Three electrons in a harmonic trap with a barrier, in one dimension

Three electrons (ħ = m = 1) move in the continuum on the whole line, in the potential v(x) = 0.25x² + 3 exp(−(x − 1)²/0.25). They have the softened Coulomb repulsion w(r) = 2/√(r² + 0.0625). E is the lowest doublet, and E′ the lowest quartet.

Bounds, including those on orbital energies and Onsager's cost, are rounded outwards (lower ones down, upper ones up). Gaps come from the printed numbers.

Cutting the line at ±6 with Neumann conditions can only lower E, and v ≥ 9.000 outside. With one, two or three electrons out there, their repulsion dropped and the rest bounded as below, the energy is at least 3.301 + 9.000 = 12.301, 0.613 + 2 × 9.000 = 18.613 or 3 × 9.000 = 27.000. So a lower bound for |x| < 6 holds on the whole line, up to 12.301.

Inside the cuts, orbitals 1 to 4 have energies of at least 0.613, 1.665, 2.017, 2.809. Dropping w gives E ≥ 2 × 0.613 + 1.665 = 2.891.

Onsager: w is positive definite, so the three electrons with countercharges 0.6, 0.7 and 0.5 at −2, −0.25 and 2.25 have energy ≥ 0, self-terms included. In place of their repulsion, v gains 0.6w(|x + 2|) + 0.7w(|x + 0.25|) + 0.5w(|x − 2.25|), at a cost of ½(3 + 0.6² + 0.7² + 0.5²)w(0) + 0.42w(1.75) + 0.35w(2.5) + 0.3w(4.25) ≤ 17.295. The new levels inside the cuts give E ≥ 2 × 4.638 + 4.852 − 17.295 = −3.167, worse than dropping w.

A preliminary trial state gives E ≤ 6.96. Bazley's inequality w ≥ P[P(w + c)⁻¹P]⁻¹P − c holds for any projection P and shift c > 0. If P keeps the orbital products with energy under the cutoff 6.96 + 3c, all others stay at or above 6.96, and a finite matrix gives the bound. Projected singly, the pairs in the orbitals (1,1,2), even or odd under exchange, would trade means for harmonic means:
pair | number | ⟨w⟩ | 1/⟨1/(w + 0.2)⟩ − 0.2
(1,1) even | 1 | 3.568 | 2.487
(1,2) odd | 1.5 | 2.329 − 0.861 ≈ 1.468 | 1.205
(1,2) even | 0.5 | 2.329 + 0.861 ≈ 3.190 | 2.005
First order is about 2.891 + 3.568 + 1.5 × 1.468 + 0.5 × 3.190 ≈ 10.256. The cutoff 7.56 keeps 44 doublets and gives 6.937. The best trial state's main configurations in the first eight orbitals have these uncertified weights.
orbitals | energy | in that matrix's lowest state | in the best trial state
(1,1,3) | 2 × 0.613 + 2.017 = 3.243 | 0.3971 | 0.3684
(1,2,3) | 0.613 + 1.665 + 2.017 = 4.295 | 0.1698 | 0.1777
(1,3,4) | 0.613 + 2.017 + 2.809 = 5.439 | 0.1574 | 0.1711
(2,2,3) | 2 × 1.665 + 2.017 = 5.347 | 0.0926 | 0.0990
(1,1,2) | 2 × 0.613 + 1.665 = 2.891 | 0.0716 | 0.0669
(1,1,4) | 2 × 0.613 + 2.809 = 4.035 | 0.0231 | 0.0227
(1,3,3) | 0.613 + 2 × 2.017 = 4.647 | 0.0169 | 0.0156
all others | – | 0.0715 | 0.0786

Rayleigh–Ritz with walls at ±6 gives upper bounds, and gaps are relative to w's effect, 4.06.
c | cutoff | Neumann states | lower | upper | gap | time
0.2 | 7.56 | 44 | 6.937 | 6.973 | 0.89% | 50 ms
1 | 9.96 | 117 | 6.946 | 6.959 | 0.32% | 70 ms
2 | 12.96 | 286 | 6.9506 | 6.9571 | 0.16% | 0.12 s
5 | 21.96 | 1325 | 6.9537 | 6.9556 | 0.047% | 1.3 s
At the fixed cutoff 12.96, c = 0.1 gives 6.9464, c = 1 gives 6.9490, c = 2 gives 6.9506 and c = 2.2 gives only the omitted states' 12.96 − 3 × 2.2 = 6.36. Altogether 6.9537 ≤ E ≤ 6.9556.

The same method encloses the other state.
state | bound without w (inside the cuts) | main orbitals and weight | lower | upper | minus E
lowest quartet | 4.295 | (1,2,3), 81% | 7.05633 | 7.05692 | [0.10073, 0.10322]

Other repulsions give:
w | E | E′ − E
0.2/√(r² + 0.0625) | [3.5807, 3.5845] | [1.01957, 1.02350]
0.5/√(r² + 0.0625) | [4.3726, 4.3823] | [0.66650, 0.67672]
1/√(r² + 0.0625) | [5.390, 5.403] | [0.3508, 0.3649]
3/√(r² + 0.0625) | [8.21499, 8.21578] | [0.03180, 0.03343]